Two-electron density-matrix bounds for phosgene (COCl₂), (8e, 8o)

The model geometry is planar C2v, with these bond lengths in Å: each C–Cl 1.73; C–O 1.18. Angle: Cl1–C–Cl2 112°. H is the Coulomb Hamiltonian of 8 electrons in the 8 natural orbitals of a ¹A₁ CASSCF/def2-SVP solution, with 20 inner orbitals (9 a₁, 2 a₂, 2 b₁, 7 b₂) kept full. This finite model is defined by its integrals in double precision, and its lower bounds say nothing about the continuum.

Orbitals (C2v labels; main atomic weights):
1 (a₁): σ(C–O); O 2p 59%, C 2s 24%
2 (b₂): σ(C–Cl); Cl 3p 60%, C 2p 37%
3 (a₁): σ(C–Cl); Cl 3p 48%, C 2p 27%
4 (b₁): π(C–O); O 2p 64%, C 2p 34%
5 (b₁): π*(C–O); C 2p 57%, O 2p 34%
6 (a₁): σ*(C–Cl); Cl 3p 42%, C 2s 41%
7 (b₂): σ*(C–Cl); C 2p 47%, Cl 3p 30%, non-valence 10%
8 (a₁): σ*(C–O); C 2p 40%, O 2p 20%, O 2s 15%, non-valence 12%

The determinant Φ with occupations |22220000⟩ lies at −1031.3302 hartree. E is H's lowest singlet eigenvalue, in millihartree (mEh) from there, and −E will be called the correlation energy. How closely does each positivity condition bound E, and what does it forbid?

Energy bounds are rounded outwards (lower ones down, upper ones up). The gaps and percentages that follow come from the printed numbers, and are rounded down where marked ≥.

⟨H⟩ is linear in the one- and two-electron density matrices (the moments), so its minimum under conditions that every state obeys is a lower bound, here certified in interval arithmetic. The minimizing moments are called the optimum. With annihilators a, occupations n = a†a and their total N, ⟨B†B⟩ ≥ 0 for any linear combination B of monomials aa (D), a†a† (Q) or a†a (G). For aaa (T1) or a†aa (T2), the three-electron terms cancel in ⟨B†B + BB†⟩ ≥ 0. The moments are spin-invariant, and obey the sum rules ⟨X(N − 8)⟩ = ⟨XS_z⟩ = 0 for X = 1 or a†a. So the 8 electrons form 10 singlet and 18 triplet pairs, as do the 8 holes. The 352 distinct moments fill blocks of these sizes.
operators | A₁ | A₂ | B₁ | B₂
D, Q, spin 0 | 16 | 4 | 8 | 8
D, Q, spin 1 | 8 | 4 | 8 | 8
G, spin 0 | 24 | 8 | 16 | 16
G, spin 1 | 24 | 8 | 16 | 16
T1, spin 1/2 | 52 | 32 | 42 | 42
T1, spin 3/2 | 12 | 16 | 14 | 14
T2, spin 1/2 | 160 | 96 | 128 | 128
T2, spin 3/2 | 64 | 48 | 56 | 56

H couples Φ by V = 184 mEh to a function with occupations |22202000⟩ that lies Δ = 997 above it, so those two alone reach about Δ/2 − √(V² + Δ²/4) = −33. Full CI (492 ¹A₁ functions) gives a state Ψ with the leading weights |22220000⟩ 0.937, |22202000⟩ 0.022, |21120110⟩ 0.0080, |12211001⟩ 0.0061, |22020200⟩ 0.0039, |20220020⟩ 0.0033 and occupations 1.981, 1.976, 1.974, 1.941, 0.060, 0.029, 0.021, 0.019. Ψ proves E ≤ −115.983 and is numerically exact, so a lower bound's gap to that is its own slack. Among cheaper upper bounds, CISD (51 functions) gives −110.0, CISDT (159 functions) gives −110.7 and CISDTQ (333 functions) gives −115.807.

In the ladder, Pauli caps each spin orbital at one electron. An eigenvalue is the least value of a condition's mean square over B with coefficients of norm 1, and the last column has those below −10⁻⁵ of the next two conditions, at each optimum.
conditions | E ≥ | gap | gap over −E | seconds | eigenvalues
D | −4507 | 4391.017 | 3786% | 0.1 | Q −3.0, G −12
D+Pauli | −3249 | 3133.017 | 2701% | 0.1 | Q −1.0, G −5.8
DQ | −611 | 495.017 | 427% | 0.2 | G −1.4, T1 −0.21
DG | −131.33 | 15.347 | 13% | 0.2 | Q −0.032, T1 −0.028
DQG | −128.61 | 12.627 | 11% | 0.2 | T1 −0.0071, T2 −0.011
DQG+T1 | −119.35 | 3.367 | 2.9% | 0.5 | T2 −0.0018
DQG+T2 | −116.358 | 0.375 | 0.32% | 2.9 | –
DQG+T1+T2 | −116.358 | 0.375 | 0.32% | 3.2 | –

D alone lets orbital 3 [σ(C–Cl)] hold 3.92 electrons, and Pauli closes 29% of the D gap.

The D+Pauli optimum violates Q, for example on orbital 2 [σ(C–Cl)]. For B = a†₂↑a†₂↓, B†B = (1−n₂↑)(1−n₂↓) = 1 − n₂↑ − n₂↓ + n₂↑n₂↓ has the mean 0.006 in Ψ, but −0.864 in that optimum. In all, Q closes 84% of the D+Pauli gap. Imposing this inequality alone gives E ≥ −3050, or 7.5% of the gain from Q.

The DQ optimum violates G, for example on orbitals 2 [σ(C–Cl)], 4 [π(C–O)], 5 [π*(C–O)] and 7 [σ*(C–Cl)]. Take B₁ = a†₅↓a₄↓, B₂ = a†₇↑a₂↑ and B₃ = a†₄↑a₅↑.
rounded mean of | Ψ | DQ
B₁†B₁ = n₄↓(1−n₅↓) = n₄↓ − n₄↓n₅↓ | 0.969 | 0.917
B₂†B₂ = n₂↑(1−n₇↑) = n₂↑ − n₂↑n₇↑ | 0.986 | 0.916
B₃†B₃ = (1−n₄↑)n₅↑ = n₅↑ − n₄↑n₅↑ | 0.028 | 0.083
B₁†B₂ = a†₄↓a₅↓a†₇↑a₂↑ = −a†₄↓a†₇↑a₅↓a₂↑ | −0.004 | −0.003
B₁†B₃ = a†₄↓a₅↓a†₄↑a₅↑ = a†₄↑a†₄↓a₅↓a₅↑ | −0.147 | −0.311
B₂†B₃ = a†₂↑a₇↑a†₄↑a₅↑ = −a†₂↑a†₄↑a₇↑a₅↑ | 0.010 | 0.282
For B = B₁ − B₂ + 3B₃, the last column gives ⟨B†B⟩ = 0.917 + 0.916 + 9×0.083 + 2×0.003 − 6×0.311 − 6×0.282 = −0.972, against 1.273 in Ψ. In all, G closes 97% of the DQ gap. Imposing this 3×3 block alone gives E ≥ −595, or 3.3% of the gain from G. All of G on these 4 orbitals gives E ≥ −552, or 12% of that gain.

The DG optimum violates Q, for example on orbitals 2 [σ(C–Cl)], 4 [π(C–O)] and 5 [π*(C–O)]. Take B₁ = a†₅↑a†₅↓, B₂ = a†₄↑a†₄↓ and B₃ = a†₂↑a†₂↓.
rounded mean of | Ψ | DG
B₁†B₁ = (1−n₅↑)(1−n₅↓) = 1 − n₅↑ − n₅↓ + n₅↑n₅↓ | 0.963 | 0.964
B₂†B₂ = (1−n₄↑)(1−n₄↓) = 1 − n₄↑ − n₄↓ + n₄↑n₄↓ | 0.023 | 0.024
B₃†B₃ = (1−n₂↑)(1−n₂↓) = 1 − n₂↑ − n₂↓ + n₂↑n₂↓ | 0.006 | 0.006
B₁†B₂ = a₅↓a₅↑a†₄↑a†₄↓ = a†₄↑a†₄↓a₅↓a₅↑ | −0.147 | −0.157
B₁†B₃ = a₅↓a₅↑a†₂↑a†₂↓ = a†₂↑a†₂↓a₅↓a₅↑ | −0.003 | −0.013
B₂†B₃ = a₄↓a₄↑a†₂↑a†₂↓ = a†₂↑a†₂↓a₄↓a₄↑ | 0.001 | −0.014
For B = B₁ + 4B₂ + 3B₃, the last column gives ⟨B†B⟩ = 0.964 + 16×0.024 + 9×0.006 − 8×0.157 − 6×0.013 − 24×0.014 = −0.268, against 0.215 in Ψ. In all, Q closes 18% of the DG gap. Imposing this 3×3 block alone gives E ≥ −131.18, or 5.5% of the gain from Q. All of Q on these 3 orbitals gives E ≥ −131.18, or 5.5% of that gain.

The DQG optimum violates T1, for example on orbitals 2 [σ(C–Cl)] and 6, 7 [σ*(C–Cl)]. Take B₁ = a₇↑a₆↓a₂↑ and B₂ = a₇↑a₆↑a₂↓ (braces are anticommutators).
rounded mean of | Ψ | DQG
{B₁†, B₁} = n₂↑n₆↓n₇↑ + (1−n₂↑)(1−n₆↓)(1−n₇↑) = 1 − n₂↑ − n₆↓ − n₇↑ + n₂↑n₆↓ + n₂↑n₇↑ + n₆↓n₇↑ | 0.0025 | −0.0002
{B₂†, B₂} = n₂↓n₆↑n₇↑ + (1−n₂↓)(1−n₆↑)(1−n₇↑) | 0.0021 | −0.0003
{B₁†, B₂} = [n₇↑ + (1−n₇↑)]a†₂↑a†₆↓a₆↑a₂↓ = a†₂↑a†₆↓a₆↑a₂↓ | 0.0014 | 0.0024
The last column's −0.0003 for B₂ is already impossible, and the cross term makes it worse. For B = B₁ − B₂, ⟨B†B + BB†⟩ = −0.0002 − 0.0003 − 2×0.0024 = −0.0053, against 0.0018 in Ψ. In all, T1 closes 73% of the DQG gap. Imposing this 2×2 block alone gives E ≥ −128.47, or 1.5% of the gain from T1. All of T1 on these 3 orbitals gives E ≥ −128.38, or 2.5% of that gain.

The DQG optimum violates T2, for example on orbitals 1 [σ(C–O)], 4 [π(C–O)], 5 [π*(C–O)], 7 [σ*(C–Cl)] and 8 [σ*(C–O)]. Take B₁ = a†₅↓a₈↑a₇↑ and B₂ = a†₄↓a₇↑a₁↑.
rounded mean of | Ψ | DQG
{B₁†, B₁} = (1−n₅↓)n₇↑n₈↑ + n₅↓(1−n₇↑)(1−n₈↑) = n₅↓ − n₅↓n₇↑ − n₅↓n₈↑ + n₇↑n₈↑ | 0.0259 | 0.0298
{B₂†, B₂} = n₁↑(1−n₄↓)n₇↑ + (1−n₁↑)n₄↓(1−n₇↑) | 0.0058 | 0.0001
{B₁†, B₂} = −[n₇↑ + (1−n₇↑)]a†₄↓a†₈↑a₅↓a₁↑ = −a†₄↓a†₈↑a₅↓a₁↑ | −0.0065 | −0.0067
In the last column the cross term's size exceeds the Cauchy–Schwarz limit √(0.0298×0.0001) = 0.0017. For B = B₁ + 3B₂, ⟨B†B + BB†⟩ = 0.0298 + 9×0.0001 − 6×0.0067 = −0.0095, against 0.0391 in Ψ. In all, T2 closes 97% of the DQG gap. Imposing this 2×2 block alone gains next to nothing. All of T2 on these 5 orbitals gives E ≥ −128.39, or 1.8% of the gain from T2.

T2 closes 89% of the DQG+T1 gap. Its eigenvalue −0.0018 at that optimum belongs to B = 0.36 n₈↑a₁↑ + 0.27 n₈↓a₁↑ − 0.27 a†₅↑a₈↑a₄↑ + 0.22 a†₅↑a₆↑a₄↑ − 0.21 a†₇↑a₆↑a₂↑ + …

The optima's moments, here and above, are uncertified. In this selection, n with no arrow counts both spins, and S is an orbital's spin.
rounded mean of | Ψ | DQG+T1+T2 | DQG+T1 | DQG | DQ
n₁ | 1.981 | 1.981 | 1.980 | 1.977 | 1.836
n₂ | 1.976 | 1.976 | 1.974 | 1.973 | 1.833
n₃ | 1.974 | 1.974 | 1.973 | 1.970 | 1.836
n₄ | 1.941 | 1.940 | 1.938 | 1.932 | 1.835
n₅ | 0.060 | 0.060 | 0.062 | 0.068 | 0.165
n₆ | 0.029 | 0.029 | 0.032 | 0.033 | 0.164
n₇ | 0.021 | 0.021 | 0.022 | 0.025 | 0.167
n₈ | 0.019 | 0.019 | 0.020 | 0.022 | 0.164
a†₅↑a†₅↓a₄↓a₄↑ | −0.147 | −0.147 | −0.149 | −0.153 | −0.311
a†₆↑a†₆↓a₃↓a₃↑ | −0.063 | −0.063 | −0.063 | −0.063 | −0.116
a†₇↑a†₇↓a₂↓a₂↑ | −0.059 | −0.059 | −0.058 | −0.067 | −0.303
S₄·S₅ | −0.007 | −0.007 | −0.007 | −0.006 | −0.004
S₆·S₇ | −0.006 | −0.006 | −0.005 | −0.005 | 0.029

So −116.358 ≤ E ≤ −115.983. CISD provably holds at least 110.0/128.61 ≥ 85.5% of the correlation energy by DQG, and 110.0/116.358 ≥ 94.5% by DQG+T1+T2.